Certified correlations of the spin-1 Heisenberg chain of linked triangles

Each cell n ∈ ℤ has spins aₙ, bₙ and cₙ of length 1 (ħ = 1), and

H = Σₙ [aₙ·bₙ + bₙ·cₙ + aₙ·cₙ − 0.5 cₙ·aₙ₊₁].

Bound the mean of O = (cₙ·aₙ₊₁)², averaged over n, in every ground state, and then other correlations.

Bounds are rounded outwards (lower ones down, upper ones up). Widths come from the printed bounds.

The spectrum of O runs from 1 to 4. A matrix-product state of bond dimension χ = 48 has energy at most U = −3.1423 per cell. A ground state of H is a trial state for H + tΣₙO, so if that operator's energy is at least L(t), then t⟨O⟩ ≥ L(t) − U.

For t = −0.5, that operator is the sum of the translates of

K = a₁·b₁ + b₁·c₁ + a₁·c₁ − 0.5 c₁·a₂ − 0.5 (c₁·a₂)².

The lowest sectors of K begin at −3 for total spin 0, −3.774 for 1 and −3 for 2. The lowest is a root of 2λ³ + 14λ² + 27λ + 10. So ⟨O⟩ ≤ (−3.774 + 3.1423)/(−0.5) ≤ 1.264.

Averaged over translations, any state's density matrix on the consecutive sites a₁, b₁, c₁, a₂, b₂, c₂, a₃ (written a₁…a₃) has equal marginals on its first and last four spins. Minimizing the energy over all such matrices, at round values of t picked with hindsight from the optimization below, gives:

t | L(t) | ⟨O⟩
−0.5 | −3.729 | ≤ 1.174
−0.2 | −3.3726 | ≤ 1.152
−0.1 | −3.2597 | ≤ 1.174
0.2 | −2.9311 | ≥ 1.056
0.5 | −2.613 | ≥ 1.058
1 | −2.092 | ≥ 1.050

With t optimized for each side, and shown rounded, the interval closes as follows. Each row rests on separate certificates, which are not printed. At infinite t, H drops out, which leaves a bound on O alone, such as an end of its spectrum. Widths are fractions of the operator's spectral range.

best cluster tried of each length, by L(0) | L(0) | best t (lower, upper) | ⟨O⟩ | width | time
a₁…a₂ | −3.230 | ∞, −0.58 | 1 to 1.257 | 8.6% | 0.4 s
a₁…b₂ | −3.173 | 1.5, −0.4119 | 1.013 to 1.202 | 6.3% | 0.2 s
a₁…c₂ | −3.167 | 1.06, −0.409 | 1.023 to 1.191 | 5.6% | 0.3 s
a₁…a₃ | −3.1488 | 0.36, −0.24 | 1.061 to 1.151 | 3.0% | 1 s

Without any U, a₁…a₃ allows 1 to 4; with U = −1.99999 (χ = 1), 1 to 2.432; with U = −2.759 (χ = 2), 1 to 1.694; with U = −3.1403 (χ = 4), 1.056 to 1.158.

The same method bounds other means. The last two columns, from the density matrix that gives L(0) and from the trial state, are uncertified.

operator | spectral range | proved on a₁…a₃ | width | at L(0) | trial state
aₙ·bₙ | 3 | −1.006 to −0.929 | 2.6% | −0.971 | −0.973
aₙ·cₙ | 3 | −0.990 to −0.881 | 3.6% | −0.939 | −0.938
cₙ·aₙ₊₁ | 3 | 0.441 to 0.637 | 6.5% | 0.543 | 0.518
(aₙ·bₙ)² | 3 | 1.015 to 1.118 | 3.4% | 1.056 | 1.062
(cₙ·aₙ₊₁)² | 3 | 1.061 to 1.151 | 3.0% | 1.102 | 1.111
bₙ·aₙ₊₁ | 3 | −0.386 to −0.130 | 8.5% | −0.257 | −0.284
aₙ·aₙ₊₁ | 3 | −0.484 to −0.207 | 9.2% | −0.345 | −0.282
bₙ·bₙ₊₁ | 3 | −0.042 to 0.351 | 13% | 0.176 | 0.128
aₙ·bₙ₊₁ | 3 | −0.128 to 0.266 | 13% | 0.035 | 0.126

The signs of ⟨bₙ·bₙ₊₁⟩ and ⟨aₙ·bₙ₊₁⟩ stay open.